Choosing moments to bound the energy of uracil in the Hubbard model

The molecule is C₄H₄N₂O₂, with the SMILES O=C1C=CNC(=O)N1. Its eight heavy atoms, numbered in that order, have one π orbital each, and the eight bonds are 1–2–…–7, 2–8 and 6–8. The Hamiltonian is H = −t Σ hᵢⱼ + Σ εᵢnᵢ + U Σ nᵢ↑nᵢ↓, where hᵢⱼ = Σσ (c†ᵢσ cⱼσ + h.c.) hops along a bond. Here t = 1 and U = 3, so energies are in units of t. The site energy εᵢ is −1 on oxygens 1 and 7, −3 on nitrogens 5 and 8, and 0 elsewhere.

E₀ is the lowest energy of this finite lattice model with 10 π electrons. Which of nine families of constraints raise a lower bound on it most?

Bounds are rounded outwards (lower ones down, upper ones up). Unless stated otherwise, gaps and percentages come from the printed numbers.

The Hückel levels are −3.881, −3.323, −1.781, −1.362, −0.872, 0.568, 0.949 and 1.700, so 10 free electrons close a shell below a gap of 1.440, at a total of −22.44. With the interaction, the best determinant found, which breaks spin symmetry with |n↑ − n↓| up to 0.64, gives E₀ ≤ −12.10614, and a Lanczos vector of spin 0 over 3136 determinants gives E₀ ≤ −12.89393. Their difference, 0.78779, serves as the correlation energy.

A ground state makes the matrix ⟨A†B⟩ positive semidefinite for A, B in any list of operators, and has ⟨A†(Σnᵢ − 10)⟩ = 0, so the least ⟨H⟩ under these conditions is a lower bound. The first list has 1, cᵢσ, nᵢ, nᵢ↑nᵢ↓, cᵢ↑cᵢ↓, the spins Sᵢ and their adjoints. Averaging over spin rotations leaves 212 unknown moments, and the bound is −15.78163. No state has the optimal moments found. They make atom 2 empty, single and double with probabilities p₀ = 0.000, p₁ = 1.000 and p₂ = 0.000, for which Cauchy–Schwarz limits √(⟨h₁₂⟩² + ⟨h₂₃⟩² + ⟨h₂₈⟩²) to √(8p₁)(√p₀ + √p₂) = 0.00, yet they have √(1.667² + 0.895² + 0.608²) = 1.99.

At atom 2 the equations of motion are
  [c₂↑, H] = −c₁↑ − c₃↑ − c₈↑ + 3n₂↓c₂↑,
  [n₂↓c₂↑, H] = 3n₂↓c₂↑ − (n₂↓c₁↑ − S⁻₂c₁↓ + c†₁↓c₂↑c₂↓) − (n₂↓c₃↑ − S⁻₂c₃↓ + c†₃↓c₂↑c₂↓) − (n₂↓c₈↑ − S⁻₂c₈↓ + c†₈↓c₂↑c₂↓).
They suggest some of these nine candidates, each taken together with adjoints, spin-rotated images and i ↔ j:
- Hubbard operators: nᵢ↓cᵢ↑ on the 8 atoms
- bond hops: c†ᵢσ cⱼσ′ on the 8 bonds
- bond pairs: cᵢσ cⱼσ′ on the 8 bonds
- spin-dressed electrons: Sᶻᵢcⱼ↑ + S⁻ᵢcⱼ↓ on the 8 bonds
- charge-dressed electrons: nᵢcⱼ↑ on the 8 bonds
- exchange operators: Sᵢ·Sⱼ on the 8 bonds
- spin twists: Sᵢ×Sⱼ on the 8 bonds
- distant spin dressings: Sᶻᵢcₖ↑ + S⁻ᵢcₖ↓ on the 10 pairs i, k two bonds apart
- two-site density matrices: ρ ⪰ 0 on the 8 bonds

Each round tries every candidate left. The table gives the share of the remaining gap that it closes, and the best is kept. A row ends when its family is kept. We stop after six rounds. Figures for sets whose bounds aren't printed use unrounded values.

candidate | round 1 | round 2 | round 3 | round 4 | round 5 | round 6
Hubbard operators | 91%
bond hops | 81% | 15% | 14% | 7% | 4%
bond pairs | 49% | 0% | 0% | 0% | 0% | 0.4%
spin-dressed electrons | 0% | 68%
charge-dressed electrons | 58% | 35% | 32% | 31%
exchange operators | 0% | 0% | 0% | 0.2% | 0.1% | 0.2%
spin twists | 0% | 0% | 6% | 0.3% | 0% | 0.2%
distant spin dressings | 0% | 27% | 45%
two-site density matrices | 56% | 3% | 8% | 9% | 2% | 3%

round | added | moments | largest block | seconds for the kept set | E₀ ≥ | gap/correlation energy
1 | Hubbard operators | 296 | 16 | 0.1 | −13.16599 | 35%
2 | spin-dressed electrons | 590 | 32 | 0.4 | −12.98186 | 11%
3 | distant spin dressings | 1189 | 52 | 2.2 | −12.94188 | 6.1%
4 | charge-dressed electrons | 1805 | 68 | 6.7 | −12.92722 | 4.2%
5 | bond hops | 1951 | 68 | 7.3 | −12.92594 | 4.1%
6 | two-site density matrices | 1951 | 68 | 7.4 | −12.92512 | 4.0%

The spin-dressed electrons work together with the Hubbard operators: they raise the bound by under 0.001 in round 1, but by 0.18413 in round 2. Once the Hubbard operators are in, the gain from bond hops falls from 2.351 to 0.042. Leaving one family out of the final set multiplies its gap by 4.4 (Hubbard operators), 3.4 (spin-dressed electrons), 1.60 (distant spin dressings), 1.35 (charge-dressed electrons), 1.04 (bond hops) and 1.03 (two-site density matrices).

Here are some uncertified moments of the optima found, beside the trial state's. Spin correlations are left out where the energy needn't fix them yet.

moment | round 1 | round 2 | round 6 | trial state
⟨n₁⟩ | 1.244 | 1.239 | 1.246 | 1.248
⟨n₂⟩ | 0.972 | 0.942 | 0.933 | 0.928
⟨n₃⟩ | 1.042 | 1.040 | 1.043 | 1.040
⟨n₄⟩ | 1.010 | 0.990 | 0.986 | 0.984
⟨n₅⟩ | 1.762 | 1.777 | 1.781 | 1.789
⟨n₆⟩ | 0.933 | 0.920 | 0.917 | 0.913
⟨n₇⟩ | 1.250 | 1.307 | 1.309 | 1.310
⟨n₁↑n₁↓⟩ | 0.272 | 0.274 | 0.284 | 0.287
⟨n₂↑n₂↓⟩ | 0.140 | 0.129 | 0.128 | 0.127
⟨n₃↑n₃↓⟩ | 0.134 | 0.152 | 0.157 | 0.159
⟨n₄↑n₄↓⟩ | 0.104 | 0.120 | 0.123 | 0.124
⟨n₅↑n₅↓⟩ | 0.766 | 0.782 | 0.786 | 0.795
⟨n₆↑n₆↓⟩ | 0.118 | 0.125 | 0.124 | 0.123
⟨n₇↑n₇↓⟩ | 0.281 | 0.339 | 0.342 | 0.343
⟨h₁₂⟩ | 1.389 | 1.420 | 1.438 | 1.461
⟨h₂₃⟩ | 0.912 | 0.833 | 0.795 | 0.766
⟨h₂₈⟩ | 0.650 | 0.664 | 0.668 | 0.662
⟨h₃₄⟩ | 1.299 | 1.404 | 1.431 | 1.454
⟨h₄₅⟩ | 0.717 | 0.665 | 0.658 | 0.639
⟨h₅₆⟩ | 0.709 | 0.706 | 0.695 | 0.683
⟨h₆₇⟩ | 1.467 | 1.503 | 1.510 | 1.524
⟨S₁·S₂⟩ | – | −0.391 | −0.387 | −0.397
⟨S₂·S₃⟩ | – | −0.174 | −0.123 | −0.113
⟨S₂·S₈⟩ | – | −0.043 | −0.044 | −0.044
⟨S₃·S₄⟩ | – | −0.440 | −0.435 | −0.445
⟨S₄·S₅⟩ | – | −0.049 | −0.047 | −0.042
⟨S₅·S₆⟩ | – | −0.054 | −0.051 | −0.049

With the multipliers checked in interval arithmetic, the families kept give −12.92512 ≤ E₀ ≤ −12.89393.